Certifying the spin gap of an acyclic C₁₂H₁₄ non-Kekulé diradical in the Hubbard model

The molecule is C₁₂H₁₄, with the SMILES [CH2]C=CC(=CC=C)C([CH2])=CC=C. Its 12 carbons, numbered in that order, have one π orbital each, and the 11 bonds are 1–2–…–7, 8–9, 10–11–12, 4–8 and 8–10. The Hamiltonian is H = −t Σ hᵢⱼ + U Σ nᵢ↑nᵢ↓, where hᵢⱼ = Σσ (c†ᵢσ cⱼσ + h.c.) hops along a bond. Here t = 1 and U = 2, so energies are in units of t.

For 12 π electrons in this finite lattice model, E(S) is the lowest energy with total spin S. Which spin lies lowest, and by how much?

Bounds are rounded outwards (lower ones down, upper ones up). Gaps and ratios come from the rounded numbers.

The Hückel levels are ±2.1753, ±1.6180, ±1.4142, ±1.1260, ±0.6180 and 0 (twice), so 12 free electrons leave an open shell, with two in the two orbitals at 0. That level is spanned by |1⟩ − |3⟩ + |5⟩ − |7⟩ and |9⟩ − |10⟩ + |12⟩, which share no atom. Atoms 1, 3, 5, 7, 8 and 11 form one sublattice, against six in the other, so Lieb's theorem gives S = 0, but not the size of the gap. The table has the first four of the seven possible spins.

S | multiplets | free electrons | E(S) ≤ (Lanczos vector)
0 | 226,512 | −13.90 | −9.2019
1 | 382,239 | −13.90 | −9.1734
2 | 196,625 | −12.67 | −8.3754
3 | 44,044 | −10.42 | −6.8295

The trial states suggest Δ = E(1) − E(0) ≈ 0.0285, but a positive lower bound on Δ needs a lower bound on E(1) above −9.2019. We minimize ⟨H⟩ over moments for which ⟨A†B⟩ is a positive semidefinite matrix, and verify the dual solution in interval arithmetic. The sector enters as ⟨A†Z⟩ = 0 for Z = Σnᵢ − 12 and the total Sᶻ − S and S⁺, which annihilate a multiplet's top state. Moments are averaged over particle–hole conjugation and the symmetry (1↔7, 2↔6, 3↔5). Rung 0 draws A and B from 1, cᵢσ, nᵢ, nᵢ↑nᵢ↓, cᵢ↑cᵢ↓ and the spins Sᵢ, and each later rung adds a family, all together with adjoints, spin-rotated images and i ↔ j.

rung | added | moments | seconds | E(0) ≥ | E(1) ≥ | Δ ≥ | Δ ≤
0 | – | 199 and 351 | 0.3 | −13.9033 | −13.9033 | −4.7014 | 4.7299
1 | nᵢ↓cᵢ↑ on the 12 atoms | 258 and 474 | 0.4 | −9.9052 | −9.6442 | −0.4423 | 0.7318
2 | Sᶻᵢcⱼ↑ + S⁻ᵢcⱼ↓ on the 11 bonds | 445 and 876 | 1.2 | −9.4950 | −9.3726 | −0.1707 | 0.3216
3 | Sᶻᵢcₖ↑ + S⁻ᵢcₖ↓ on the 12 pairs i, k two bonds apart | 777 and 1579 | 4.5 | −9.3675 | −9.2925 | −0.0906 | 0.1941
4 | c†ⱼ↓cᵢ↑cᵢ↓ on the 11 bonds | 1160 and 2387 | 11 | −9.3593 | −9.2846 | −0.0827 | 0.1859
5 | nᵢcⱼ↑ on the 11 bonds | 1621 and 3369 | 26 | −9.3082 | −9.2380 | −0.0361 | 0.1348
6 | c†ᵢσ cⱼσ′ and cᵢσ cⱼσ′ on the 11 bonds | 1819 and 3811 | 39 | −9.3060 | −9.2359 | −0.0340 | 0.1326

No rung proves Δ > 0: the last leaves 0.0625 between the bounds on E(1), which is 2.2 times the expected gap. The differences of each rung's two lower bounds, 0.2610, 0.1224, 0.0750, 0.0747, 0.0702 and 0.0701 from rung 1 on, are only estimates. At rung 3, a rotation-invariant mixture with only ⟨S²⟩ ≥ 2 has 777 moments and gives E(1) ≥ −9.3680, a loss of 0.0755. Keeping Sᶻ = 1 but dropping the condition on S⁺ gives −9.2926, a loss of 0.0001.

Some uncertified moments at rung 6, beside the symmetry-averaged trial states', are:

moment | S = 0, optimum | S = 0, trial | S = 1, optimum | S = 1, trial
⟨Sᶻ₁⟩ | 0.000 | 0.000 | 0.161 | 0.162
⟨Sᶻ₂⟩ | 0.000 | 0.000 | −0.042 | −0.050
⟨Sᶻ₃⟩ | 0.000 | 0.000 | 0.148 | 0.158
⟨Sᶻ₄⟩ | 0.000 | 0.000 | −0.033 | −0.041
⟨Sᶻ₈⟩ | 0.000 | 0.000 | −0.038 | −0.044
⟨Sᶻ₉⟩ | 0.000 | 0.000 | 0.198 | 0.195
⟨Sᶻ₁₀⟩ | 0.000 | 0.000 | 0.191 | 0.203
⟨Sᶻ₁₁⟩ | 0.000 | 0.000 | −0.055 | −0.062
⟨h₁₂⟩ | 1.453 | 1.484 | 1.453 | 1.484
⟨h₂₃⟩ | 1.067 | 1.039 | 1.060 | 1.038
⟨h₃₄⟩ | 1.127 | 1.129 | 1.128 | 1.142
⟨h₄₈⟩ | 0.774 | 0.753 | 0.749 | 0.708
⟨h₈₉⟩ | 1.295 | 1.313 | 1.310 | 1.347
⟨h₈,₁₀⟩ | 1.032 | 1.018 | 1.016 | 1.008
⟨h₁₀,₁₁⟩ | 1.113 | 1.086 | 1.104 | 1.096
⟨h₁₁,₁₂⟩ | 1.417 | 1.445 | 1.420 | 1.434
electrons per orbital at −1.1260 | 1.909 | 1.910 | 1.907 | 1.906
electrons per orbital at −0.6180 | 1.838 | 1.835 | 1.814 | 1.851
electrons per orbital at 0.0000 | 1.000 | 1.000 | 1.000 | 1.000
electrons per orbital at 0.6180 | 0.162 | 0.165 | 0.186 | 0.148

For other values of U the first rungs give these lower bounds on Δ.

U | E(0) ≤ | E(1) ≤ | difference | rung 1 | rung 2 | rung 3 | rung 4
1 | −11.302 | −11.291 | 0.011 | −0.158 | −0.066 | −0.032 | −0.028
4 | −6.316 | −6.273 | 0.043 | −0.816 | −0.316 | −0.167 | −0.158
8 | −3.623 | −3.589 | 0.034 | −0.830 | −0.327 | −0.136 | −0.130
16 | −1.889 | −1.871 | 0.018 | −0.540 | −0.207 | −0.060 | −0.058